The scattering parameter of the Gaussian shell of radius 4 in two dimensions, |m| = 1, bounded by its Born series

In the continuum in two dimensions, H = −∇² + g v(r) (ħ = 1, mass ½), with v(r) = e^(−(r − 4)²). At zero energy and |m| = 1 the radial function R approaches r − a/r. How tightly do N Born terms confine a at g = −0.2 and g = 8, and what changes with |m| = 2?

Bounds are rounded outwards (lower ones down, upper ones up), as is the limit on the eigenvalues x, but coefficients in formulas go to the nearest. Percentages, except shares of μ, come from the printed numbers.

In the Born series a = m₀g − m₁g² + m₂g³ − …, each order inserts v and the zero-energy Green function min(r, s)/(2 max(r, s)) once more. Piecewise Taylor polynomials enclose these nested integrals in 0.3 s:

m₀ = ∫ r³ v dr/2 ≈ 62.03588
m₁ ≈ 179.1788, m₂ ≈ 529.7615, m₃ ≈ 1569.033, m₄ ≈ 4647.833, m₅ ≈ 13768.13, m₆ ≈ 40784.96

These are moments of a positive measure μ on the eigenvalues x of the Birman–Schwinger kernel K = √v (−∇²)⁻¹ √v, and a = ∫ g dμ/(1 + gx). Here Tr K ≈ 3.5449, which exceeds each x, so 0 < x < 1/0.28. For g > −0.28, Jensen's inequality for dμ shows that 62.0359g/(1 + 2.88831g) is below a for repulsion and above it for attraction. For x dμ it gives a ≤ 62.0359g − 179.179g²/(1 + 2.95661g). For (1 − 0.28x)dμ, whose mean is (m₁ − 0.28m₂)/(m₀ − 0.28m₁) ≈ 2.59953, it gives a ≥ 43.6032g/(1 + 2.59953g) + 18.4327g/(1 + 25g/7). With m₀m₂ − m₁² ≈ 759.19, m₀m₃ − m₁m₂ ≈ 2414.4 and m₁m₃ − m₂² ≈ 490.24, the two-point Gauss rule sharpens the first formula to (62.0359g + 18.1064g²)/(1 + 3.18018g + 0.645738g²). Decimals are shown rounded, while these formulas, the Born sums and the bounds use unrounded ones. The tables use such rules for N moments, fixing nodes at the ends of the range as needed (Radau, Lobatto), and gaps are relative to a as found by direct integration.

At g = −0.2 the sector has no bound state, since 0.2 < 0.28:
N | Born sum | lower | upper | gap
1 | −12.41 | −43.5 | −12.4 | 104%
2 | −19.57 | −37.5 | −29.37 | 27%
3 | −23.81 | −31.1 | −29.944 | 3.9%
4 | −26.32 | −30.036 | −29.97204 | 0.21%
5 | −27.81 | −29.97290 | −29.9722914 | 0.0020%
Direct integration (uncertified) gives −29.9722951, so the four-term sum misses by 12% and the Gauss rule by 0.00085%.

At g = 8 the series diverges, its radius being below m₀/m₁ ≈ 0.3462:
N | Born sum | lower | upper | gap
1 | 496.3 | 16.7 | 497 | 1930%
2 | −10970 | 20.5 | 108.5 | 353%
3 | 260300 | 20.9 | 31.2 | 41%
4 | −6166000 | 24.42 | 30.6 | 25%
5 | 1.461×10⁸ | 24.45 | 25.16 | 2.8%
6 | −3.463×10⁹ | 24.904 | 25.15 | 0.99%
7 | 8.207×10¹⁰ | 24.905 | 24.9334 | 0.11%
Direct integration (uncertified) gives 24.9281, so the upper bound has 92% of the slack at N = 4.

With |m| = 2, R approaches r² − a/r²:
m₀ = ∫ r⁵ v dr/4 ≈ 602.1912
m₁ ≈ 695.8268, m₂ ≈ 872.5852, m₃ ≈ 1105.814
Now Tr K ≈ 1.7725, so 0 < x < 1/0.56. For g > −0.56, 468.026g/(1 + 0.974831g) + 134.165g/(1 + 25g/14) ≤ a ≤ 602.191g − 695.827g²/(1 + 1.25403g). At g = −0.2 that is −158.02 ≤ a ≤ −157.588, around the integrated −157.62337, a gap of 0.27% instead of 3.9%. The Gauss rule (602.191g + 160.945g²)/(1 + 1.42276g + 0.194967g²) gives a ≤ −157.62305. Numerically, the largest x is 1/0.7875 instead of 1/0.3376, and its share of μ 90% instead of 97%.